Bound states of a tree with ten attractive vertices and four leads

The wires are AB, AD, BC, CE, DF, EG, GH, HI, IJ, IK, JL, KM, MN of length 1. Half-infinite leads start at A, D and K (two of them). A continuous ψ has the energy ∫ψ′² + Σαψ(vertex)², with α = −2 at A, C, D, F, H and I; α = −1 at B, E, G and K; α = 1 at J, L, M and N. Count the levels λ = −κ² below the continuum, and bound them.

Bounds on λ and κ are rounded outwards (lower ones down, upper ones up), and for the supersolution κ coth κℓ is rounded down and κ/sinh κℓ up. Percentages and factors come from the printed bounds, and are rounded up.

For given vertex values, named after the vertices, the least energy is approached with ψ linear on the wires and nearly constant on the leads:

B² + E² − F² + G² + I² + 3J² + K² + 2L² + 3M² + 2N² − 2AB − 2AD − 2BC − 2CE − 2DF − 2EG − 2GH − 2HI − 2IJ − 2IK − 2JL − 2KM − 2MN
= −(F + D)² + (D − A)² − (A + B)² + 2(B − C/2)² − (1/2)(C + 2E)² + 3(E − G/3)² + (2/3)(G − 3H/2)² − (3/2)(H + 2I/3)² + 2(L − J/2)² + (5/2)(J − 2I/5)² + (19/15)(I − 15K/19)² + (4/19)(K − 19M/4)² − (7/4)(M + 4N/7)² + (18/7)N².

With five negative squares, there are exactly five negative levels.

Cutting every wire at its midpoint lowers all levels, and forcing ψ = 0 at a vertex's neighbours raises the lowest. Either way, each attractive vertex is left at the centre of a star, whose κ solves one equation.

vertex | cut star | pinned star
A, D | κ[1 + 2 tanh(κ/2)] = 2, κ ≤ 1.028 | unbound: Σ1/ℓ = 2 ≥ 2
B, E, G | κ[2 tanh(κ/2)] = 1, κ ≤ 1.044 | unbound: Σ1/ℓ = 2 ≥ 1
C, H | κ[2 tanh(κ/2)] = 2, κ ≤ 1.544 | unbound: Σ1/ℓ = 2 ≥ 2
F | κ[tanh(κ/2)] = 2, κ ≤ 2.4 | κ[coth(κ)] = 2, κ ≥ 1.91
I | κ[3 tanh(κ/2)] = 2, κ ≤ 1.223 | unbound: Σ1/ℓ = 3 ≥ 2
K | κ[2 + 2 tanh(κ/2)] = 1, κ ≤ 0.416 | unbound: Σ1/ℓ = 2 ≥ 1

So −5.76 ≤ λ₁ ≤ −3.64.

For given vertex values, the least energy plus κ²∫ψ² is a quadratic form. Its matrix Q has the diagonal α + κ×(leads) + Σκ coth κℓ and the off-diagonals −κ/sinh κℓ. At κ = 2.01, (κ coth κℓ, κ/sinh κℓ) is (2.083, 0.549) for ℓ = 1. Rounded down and applied to (1, 1, 1, 3, 1, 20, 1, 1, 1, 1, 1, 1, 1, 1), Q gives

A: 4.176×1 − 0.549×(1 + 3) = 1.98
B: 3.166×1 − 0.549×(1 + 1) = 2.068
C: 2.166×1 − 0.549×(1 + 1) = 1.068
D: 4.176×3 − 0.549×(1 + 20) = 0.999
E: 3.166×1 − 0.549×(1 + 1) = 2.068
F: 0.083×20 − 0.549×3 = 0.013
G: 3.166×1 − 0.549×(1 + 1) = 2.068
H: 2.166×1 − 0.549×(1 + 1) = 1.068
I: 4.249×1 − 0.549×(1 + 1 + 1) = 2.602
J: 5.166×1 − 0.549×(1 + 1) = 4.068
K: 7.186×1 − 0.549×(1 + 1) = 6.088
L: 3.083×1 − 0.549×1 = 2.534
M: 5.166×1 − 0.549×(1 + 1) = 4.068
N: 3.083×1 − 0.549×1 = 2.534

Such a positive vector with no negative row (a supersolution) makes Q positive semidefinite, so λ₁ ≥ −4.0401. In general Q has one negative pivot for each level below −κ². Take the pivots from A to N.

At κ = 2.001 they are 4.15, 3.08, 2.05, 4.08, 3.00, 0.0010, 3.05, 2.05, 4.08, 5.08, 7.08, 3.02, 5.11, 3.02, and at 2 the negative one is F's −9.0×10⁻⁶, so −4.0041 ≤ λ₁ ≤ −4.0000.
At κ = 1.223 they are 2.13, 1.62, 0.526, 1.75, 0.703, −0.913, 1.04, 0.312, 0.374, 2.25, 1.47, 1.95, 3.44, 2.27, and at 1.222 the negative ones are F's −0.91 and M's −0.88, so −1.4958 ≤ λ₂ ≤ −1.4932.
At κ = 1.084 they are 1.81, 1.35, 0.220, 1.08, −2.09, −1.06, 2.12, 0.405, 0.400, 2.01, 0.720, 1.33, 2.28, 2.06, and at 1.083 the negative ones are E's −2.2, F's −1.1 and M's −0.81, so −1.1751 ≤ λ₃ ≤ −1.1728.
At κ = 0.614 they are 0.859, 0.217, −3.82, 0.143, −6.86, 0.447, −0.781, 1.38, 0.726, 2.03, 0.527, 1.09, 0.642, 0.747, and at 0.613 the negative ones are C's −3.9, E's −7.1, G's −0.84 and M's −4.3, so −0.3770 ≤ λ₄ ≤ −0.3757.
At κ = 0.0795 they are 0.084, −10.9, 0.096, −11.3, 2.10, −1.40, 0.694, −1.43, 1.70, 2.42, 0.435, 1.45, 0.499, 0.00074, and at 0.0794 the negative ones are B's −11, D's −11, F's −1.4, H's −1.4 and N's −0.0059, so −0.006321 ≤ λ₅ ≤ −0.006304.

Against those upper bounds, κ² of the deepest cut stars overstates the binding energies by at most 44%, 60%, a factor of 2.1, a factor of 4.0 and a factor of 173, and the supersolution, with κ set just above the numerical ground state's, overstates the first by at most 1.1%.

With R the inverse of the zero-energy form's matrix, changing one α by −1/Rᵥᵥ makes that form singular, and a level passes through zero.

vertex | α | Rᵥᵥ | the count becomes
A | −2 | −17/18 | 4 for α ≥ −16/17 ≈ −0.941
B | −1 | 1/18 | 6 for α < −19
C | −2 | −16/9 | 4 for α ≥ −23/16 ≈ −1.44
D | −2 | 1/18 | 6 for α < −20
E | −1 | 1/18 | 6 for α < −19
F | −2 | −17/18 | 4 for α ≥ −16/17 ≈ −0.941
G | −1 | −5/2 | 4 for α ≥ −3/5
H | −2 | −16/9 | 4 for α ≥ −23/16 ≈ −1.44
I | −2 | −5/2 | 4 for α ≥ −8/5
J | 1 | 0 | 5 for every α
K | −1 | −95/18 | 4 for α ≥ −77/95 ≈ −0.811
L | 1 | 1/2 | 6 for α < −1
M | 1 | −4/9 | 4 for α ≥ 13/4
N | 1 | 7/18 | 6 for α < −11/7 ≈ −1.57